Order of two Bloch levels at Γ in a simple cubic lattice with space group P4₃32

A particle in the infinite continuum has H = −∇² + V, with

V = 5 C₁
C₁ = cos 3x sin 2y − sin 3x sin 2z + cyclic

Lengths are in units of a/2π and energies of (2πħ/a)²/2m, for a cube of side a. Reciprocal vectors G = (h, j, l) have integer entries, and |G|² = h² + j² + l².

At Bloch vector k = (0, 0, 0), sector A is even under (x, y, z) → (−z + 3π/2, y + π/2, x + 3π/2), and odd under (x + π, −y + π, −z). Sector B is even under (−z + π/2, −y + π/2, −x + π/2), and odd under (−z + 3π/2, y + π/2, x + 3π/2). Bound their lowest levels, E_A and E_B, and Δ = E_B − E_A. “+ cyclic” adds the two images, under x → y → z → x, of all the terms before it in its sum.

Bounds and percentage ranges are rounded outwards (lower limits down, upper ones up), and each term in a sum's upper bound is rounded up. Percentages, and bounds on Δ for this V, come from the printed numbers.

Term by term V ≥ −(5×6) = −30, and subdividing the cell proves V ≥ v = −21.3.

Sector A has symmetrized waves of kinetic energy 1, 2, 3, …, of which nine are needed.

function | kinetic energy t | mean square
f₁ = cos x − sin z | 1 | 1
f₂ = cos 2x sin 2y + sin 2y cos 2z | 8 | 1/2
f₃ = sin 3x cos z + sin x cos 3z | 10 | 1/2
f₄ = sin x sin 3y + cos 3y cos z | 10 | 1/2
f₅ = cos 3x sin 2y sin z + cos x sin 2y sin 3z | 14 | 1/4
f₆ = sin 2x sin 3y sin z + cos x cos 3y sin 2z | 14 | 1/4
f₇ = sin 3x sin 3y − cos 3y cos 3z | 18 | 1/2
f₈ = cos 4x sin 2y − sin 2y cos 4z | 20 | 1/2
f₉ = sin 4x sin 2z + sin 2x sin 4z | 20 | 1/2

C₁f₁ = (1/2) f₂ + (1/2) f₃ − (1/2) f₄ − f₅ + f₆ − (1/2) f₇ + (1/2) f₈ − (1/2) f₉
Vf₁ = 2.5 f₂ + 2.5 f₃ − 2.5 f₄ − 5 f₅ + 5 f₆ − 2.5 f₇ + 2.5 f₈ − 2.5 f₉

So f₁ has energy θ = 1, and squared couplings (after normalization) w₂ = 2.5²/2 = 3.125, w₃ = 2.5²/2 = 3.125, w₄ = 2.5²/2 = 3.125, w₅ = 5²/4 = 6.25, w₆ = 5²/4 = 6.25, w₇ = 2.5²/2 = 3.125, w₈ = 2.5²/2 = 3.125 and w₉ = 2.5²/2 = 3.125. W = V − v is nonnegative with mean 21.3 in f₁, so Cauchy–Schwarz gives W ≥ |Wf₁⟩⟨Wf₁|/⟨f₁, Wf₁⟩ (Aronszajn). This rank-one term lifts the lowest level of −∇² + v from −20.3 to at least E, for any E between that and the next level, −19.3, at which Σ w/(t + v − E) ≤ 21.3²/(E + 20.3) − 21.3. At E = −19.31 the left side is 3.125/6.01 + 6.25/8.01 + 12.5/12.01 + 3.125/16.01 + 6.25/18.01 ≤ 0.520 + 0.781 + 1.041 + 0.196 + 0.348 = 2.886 and the right is at least 436.972, so E_A ≥ −19.31. V averages 0 in f₅, so f₁ + u f₅ has energy (1 − 2.5 u + 3.5 u²)/(1 + 0.25 u²), and u = 0.37 gives E_A ≤ 0.54.

Sector B starts at t = 1, 2, 2, …, of which eleven are needed.

function | t | mean square
g₁ = cos x + sin z | 1 | 1
g₂ = cos 2x sin 2y − sin 2y cos 2z | 8 | 1/2
g₃ = sin 2x sin 2z | 8 | 1/4
g₄ = sin 3x cos z − sin x cos 3z | 10 | 1/2
g₅ = sin x sin 3y − cos 3y cos z | 10 | 1/2
g₆ = cos 3x sin 2y sin z − cos x sin 2y sin 3z | 14 | 1/4
g₇ = sin 2x sin 3y sin z − cos x cos 3y sin 2z | 14 | 1/4
g₈ = sin 3x sin 3y + cos 3y cos 3z | 18 | 1/2
g₉ = sin 3x cos 3z | 18 | 1/4
g₁₀ = cos 4x sin 2y + sin 2y cos 4z | 20 | 1/2
g₁₁ = sin 4x sin 2z − sin 2x sin 4z | 20 | 1/2

C₁g₁ = (1/2) g₂ − g₃ − (1/2) g₄ − (1/2) g₅ + g₆ − g₇ − (1/2) g₈ + g₉ + (1/2) g₁₀ − (1/2) g₁₁
Vg₁ = 2.5 g₂ − 5 g₃ − 2.5 g₄ − 2.5 g₅ + 5 g₆ − 5 g₇ − 2.5 g₈ + 5 g₉ + 2.5 g₁₀ − 2.5 g₁₁

Here θ = 1, and w₂ = 2.5²/2 = 3.125, w₃ = 5²/4 = 6.25, w₄ = 2.5²/2 = 3.125, w₅ = 2.5²/2 = 3.125, w₆ = 5²/4 = 6.25, w₇ = 5²/4 = 6.25, w₈ = 2.5²/2 = 3.125, w₉ = 5²/4 = 6.25, w₁₀ = 2.5²/2 = 3.125 and w₁₁ = 2.5²/2 = 3.125. Now W has mean 21.3, and E = −19.31 lies between −20.3 and −19.3. The sum is 9.375/6.01 + 6.25/8.01 + 12.5/12.01 + 9.375/16.01 + 6.25/18.01 ≤ 1.560 + 0.781 + 1.041 + 0.586 + 0.348 = 4.316, against 21.3²/0.99 − 21.3 ≥ 436.972, so E_B ≥ −19.31. V averages 0 in g₃, so g₁ + u g₃ has energy (1 − 2.5 u + 2 u²)/(1 + 0.25 u²), and u = 0.64 gives E_B ≤ 0.20.

So far −19.85 ≤ Δ ≤ 19.51, which leaves the order open. Now let P project on a sector's n functions of least kinetic energy, listed above or not. Ritz's upper bound ignores the rest. Schur's lower bound keeps the couplings to them, but lowers V to −21.3 among them. Aronszajn's lowers W = V + 21.3 ≥ 0 to WP(PWP)⁻¹PW, and also bounds the second level, which Temple's inequality needs.

sector | n | Ritz (upper) | Schur | Aronszajn | Temple | (upper − best lower)/splitting | time
A | 1 | 1.00 | −19.31 | −19.31 | no bound | 986% | 4 ms
A | 3 | 1.00 | −16.52 | −16.33 | no bound | 841% | 5 ms
A | 9 | 1.00 | −13.65 | −13.39 | no bound | 699% | 6 ms
A | 20 | −0.15 | −10.40 | −9.63 | no bound | 460% | 9 ms
A | 44 | −1.27 | −4.14 | −3.72 | no bound | 119% | 19 ms
A | 98 | −1.66 | −1.87 | −1.86 | −38.52 | 9.7% | 54 ms
A | 215 | −1.7575 | −1.7664 | −1.7661 | −3.0907 | 0.42% | 0.2 s
B | 1 | 1.00 | −19.31 | −19.31 | no bound | 986% | 4 ms
B | 3 | 1.00 | −18.31 | −18.31 | no bound | 938% | 4 ms
B | 8 | 0.89 | −16.22 | −15.39 | no bound | 790% | 5 ms
B | 20 | −0.87 | −11.65 | −10.66 | no bound | 475% | 9 ms
B | 44 | −2.56 | −6.52 | −5.64 | no bound | 150% | 19 ms
B | 102 | −3.55 | −4.05 | −3.98 | −10.93 | 21% | 57 ms
B | 221 | −3.805 | −3.841 | −3.838 | −4.707 | 1.6% | 0.2 s

Hence −2.0805 ≤ Δ ≤ −2.0389, and B is lower. The table's percentages take the splitting as 2.0597.

First-order perturbation theory gives Δ = 0, missing the splitting. Second order gives 1 − 3.125/7 − 6.25/9 − 12.5/13 − 3.125/17 − 6.25/19 ≈ −1.615 for A, which is provably too high, by 6.8% to 7.5% of |Δ|. For B it gives 1 − 9.375/7 − 6.25/9 − 12.5/13 − 9.375/17 − 6.25/19 ≈ −2.876, which is provably too high, by 45% to 47% of |Δ|.

With λV in place of V, the two unrounded second-order sums predict Δ ≈ −1.261 λ².

λ | predicted | certified Δ
−1 | −1.26 | [−2.09, −2.03]
0.25 | −0.0788 | [−0.0785, −0.0784]
0.5 | −0.315 | [−0.329, −0.327]
1 | −1.26 | [−2.09, −2.03]
2 | −5.04 | [−7.36, −6.50]
4 | −20.2 | [−24, −5]